Lattice gas on a chain with the infinite-range repulsion 36/r², altered at short range

Each site of an infinite chain holds at most one classical particle, and every pair at distance r costs V(r) = 36/r², except that V(1) = 11. Bound the least energy per site, E₀, over all configurations of density θ = 2/7, 4/11, 3/5 or 5/7.

Bounds, including those on the terms of a sum, are rounded outwards (lower ones down, upper ones up) after allowing for numerical error, so even a round value can move by one in the last place. Gaps come from the printed bounds.

Number the particles along the chain. The distance from one to its k-th successor is an integer with mean k/θ. If a potential U is convex, Jensen's inequality says that it costs least when that distance takes only the two nearest integers. Summing over k gives Hubbard's lower bound.

Here V = 11, 9, 4, 9/4, 36/25, 1, … is not convex, as its second difference is −3 at r = 2. The greatest convex U below V differs from it in U(2) = 15/2.

Another bound treats distances below R exactly, by a linear program over the frequencies of R-site windows. The positive tail can be dropped, or kept as a convex potential by extending it linearly inwards. For R = 2 the extension is 14 at r = 1, which leaves −3 for the windows. Hubbard's bound on the convex part is then added to theirs.

At θ = 2/7, k = 1 to 2 cost at least (U(3) + U(4))/2 = 3.125 and U(7) ≥ 0.73469 per particle. Each further 2 in k adds 7 to the distances, and all those terms add at least 1.16327. The sum, times θ, gives E₀ ≥ 1.4351. Particles at ⌊k/θ⌋ repeat 1001000 and have just these distances, at all of which U = V, so they are a ground state, and the same series, rounded up, gives E₀ ≤ 1.4352.

At θ = 4/11, k = 1 to 4 cost at least (U(2) + 3U(3))/4 = 4.875, (U(5) + U(6))/2 = 1.22, (3U(8) + U(9))/4 ≥ 0.53298 and U(11) ≥ 0.29752 per particle. Each further 4 in k adds 11 to the distances, and all those terms add at least 1.05485. The sum, times θ, gives E₀ ≥ 2.9019. The most even pattern, 10100100100 repeated, has E ≤ 3.0384. Domains that repeat 100 on 3/11 and 1100100100100100 on 8/11 of the chain do better, with E ≤ 2.9492. So Hubbard's bound leaves a gap of 1.6% of that energy. The table gives the lower bounds from windows, with their gaps.

R | tail dropped | tail kept
2 | 0 (100%) | 1.9474 (34%)
6 | 1.9772 (33%) | 2.9355 (0.46%)
8 | 2.3488 (20%) | 2.9429 (0.21%)
10 | 2.4511 (17%) | 2.9429 (0.21%)

So 2.9429 ≤ E₀ ≤ 2.9492.

At θ = 3/5, k = 1 to 3 cost at least (U(1) + 2U(2))/3 ≥ 8.6666, (2U(3) + U(4))/3 ≥ 3.4166 and U(5) = 1.44 per particle. Each further 3 in k adds 5 to the distances, and all those terms add at least 3.6992. The sum, times θ, gives E₀ ≥ 10.333. The most even pattern, 11010 repeated, has E ≤ 10.934. Repeating 1101101100 does better, with E ≤ 10.716. So Hubbard's bound leaves a gap of 3.6%.

R | tail dropped | tail kept
2 | 2.200 (79%) | 9.733 (9.2%)
6 | 8.287 (23%) | 10.707 (0.084%)
8 | 9.052 (16%) | 10.712 (0.037%)
10 | 9.301 (13%) | 10.712 (0.037%)

So 10.712 ≤ E₀ ≤ 10.716.

At θ = 5/7, k = 1 to 5 cost at least (3U(1) + 2U(2))/5 = 9.6, (U(2) + 4U(3))/5 = 4.7, (4U(4) + U(5))/5 = 2.088, (2U(5) + 3U(6))/5 = 1.176 and U(7) ≥ 0.734 per particle. Each further 5 in k adds 7 to the distances, and all those terms add at least 3.341. The sum, times θ, gives E₀ ≥ 15.456. The most even pattern, 1110110 repeated, has E ≤ 16.100. No period of up to 18 sites does better. So Hubbard's bound leaves a gap of 4.0%.

R | tail dropped | tail kept
2 | 4.714 (71%) | 15.242 (5.3%)
6 | 12.759 (21%) | 16.099 (0.0062%)
8 | 13.646 (15%) | 16.099 (0.0062%)
10 | 14.144 (12%) | 16.099 (0.0062%)

So 16.099 ≤ E₀ ≤ 16.100, which meet to within rounding.

The linear programs took 0.6 s.